Bazley's bounds for two particles on a sphere, with Lorentzian repulsion

Two spin-½ fermions on the surface of a sphere in ℝ³ have H = −½(∇₁² + ∇₂²) + V, with V = 3/(0.25 + r²) along the chord r, for unit radius. E is the second level of symmetry ³P°, whose states are functions of r times z₁ − z₂.

Bounds are rounded outwards (lower ones down, upper ones up). Gaps come from the printed numbers.

Write the state as f(r) times the free state with orbital momenta 0 and 1. On f, H = 1 + K + V, and means ⟨…⟩ have the weight r³ on [0, 2]. Here Krᵏ = ¼k(k + 4) rᵏ − k(k + 2) rᵏ⁻², so Kr² = −8 + 3r² and Kr⁴ = −24r² + 8r⁴. ⟨Krᵏ⟩ = 0 gives ⟨r²⟩ = 8/3, ⟨r⁴⟩ = 8, ⟨r⁶⟩ = 128/5, ⟨r⁸⟩ = 256/3 and ⟨r¹⁰⟩ = 2048/7.

K has eigenfunctions f₀ = 1, f₁ = 1 − (3/8)r² and f₂ = 1 − r² + (5/24)r⁴, at 0, 3 and 8, and ⟨f₁²⟩ = ⟨1 − (3/4)r² + (9/64)r⁴⟩ = 1 − 2 + 9/8 = 1/8 and ⟨f₂²⟩ = ⟨1 − 2r² + (17/12)r⁴ − (5/12)r⁶ + (25/576)r⁸⟩ = 1 − 16/3 + 34/3 − 32/3 + 100/27 = 1/27. If P projects on the first n, Schwarz's inequality gives Bazley's V ≥ P(PV⁻¹P)⁻¹P. K plus this smaller operator is an n × n matrix with all other levels untouched, so its levels are lower bounds. V⁻¹ = (0.25 + r²)/3 needs
⟨f₀|0.25 + r²|f₀⟩ = ⟨1/4 + r²⟩ = 1/4 + 8/3 = 35/12
⟨f₀|0.25 + r²|f₁⟩ = ⟨1/4 + (29/32)r² − (3/8)r⁴⟩ = 1/4 + 29/12 − 3 = −1/3
⟨f₁|0.25 + r²|f₁⟩ = ⟨1/4 + (13/16)r² − (183/256)r⁴ + (9/64)r⁶⟩ = 1/4 + 13/6 − 183/32 + 18/5 = 143/480
⟨f₀|0.25 + r²|f₂⟩ = ⟨1/4 + (3/4)r² − (91/96)r⁴ + (5/24)r⁶⟩ = 1/4 + 2 − 91/12 + 16/3 = 0
⟨f₁|0.25 + r²|f₂⟩ = ⟨1/4 + (21/32)r² − (59/48)r⁴ + (433/768)r⁶ − (5/64)r⁸⟩ = 1/4 + 7/4 − 59/6 + 433/30 − 20/3 = −1/15
⟨f₂|0.25 + r²|f₂⟩ = ⟨1/4 + (1/2)r² − (79/48)r⁴ + (21/16)r⁶ − (935/2304)r⁸ + (25/576)r¹⁰⟩ = 323/3780.
Normalized, V⁻¹ ≈ [[0.9722, −0.3143, 0], [−0.3143, 0.7944, −0.3266], [0, −0.3266, 0.7690]], which is inverted before rounding.
For n = 2, inverting and adding K gives [[1.179, 0.467], [0.467, 4.443]], with second eigenvalue 2.811 + √(1.632² + 0.467²) ≈ 4.509 < 8, so E − 1 ≥ 4.508.
For n = 3, inverting and adding K gives [[1.2171, 0.5833, 0.2477], [0.5833, 4.8045, 0.7664], [0.2477, 0.7664, 9.6258]], with second eigenvalue 4.767 < 15, so E − 1 ≥ 4.766.

Rayleigh–Ritz in the same functions gives upper bounds. Here are the bounds on E − 1, with gaps relative to V's shift of this level, about 1.82.
n | lower | upper | gap
2 | 4.508 | 5.076 | 31%
3 | 4.766 | 4.833 | 3.7%
4 | 4.806 | 4.821 | 0.82%
8 | 4.81855 | 4.81867 | 0.0066%
16 | 4.818660461 | 4.818660489 | 1.5×10⁻⁶%
32 | 4.81866048798 | 4.81866048799 | 5.5×10⁻¹⁰%
Altogether 5.81866048798 ≤ E ≤ 5.81866048799.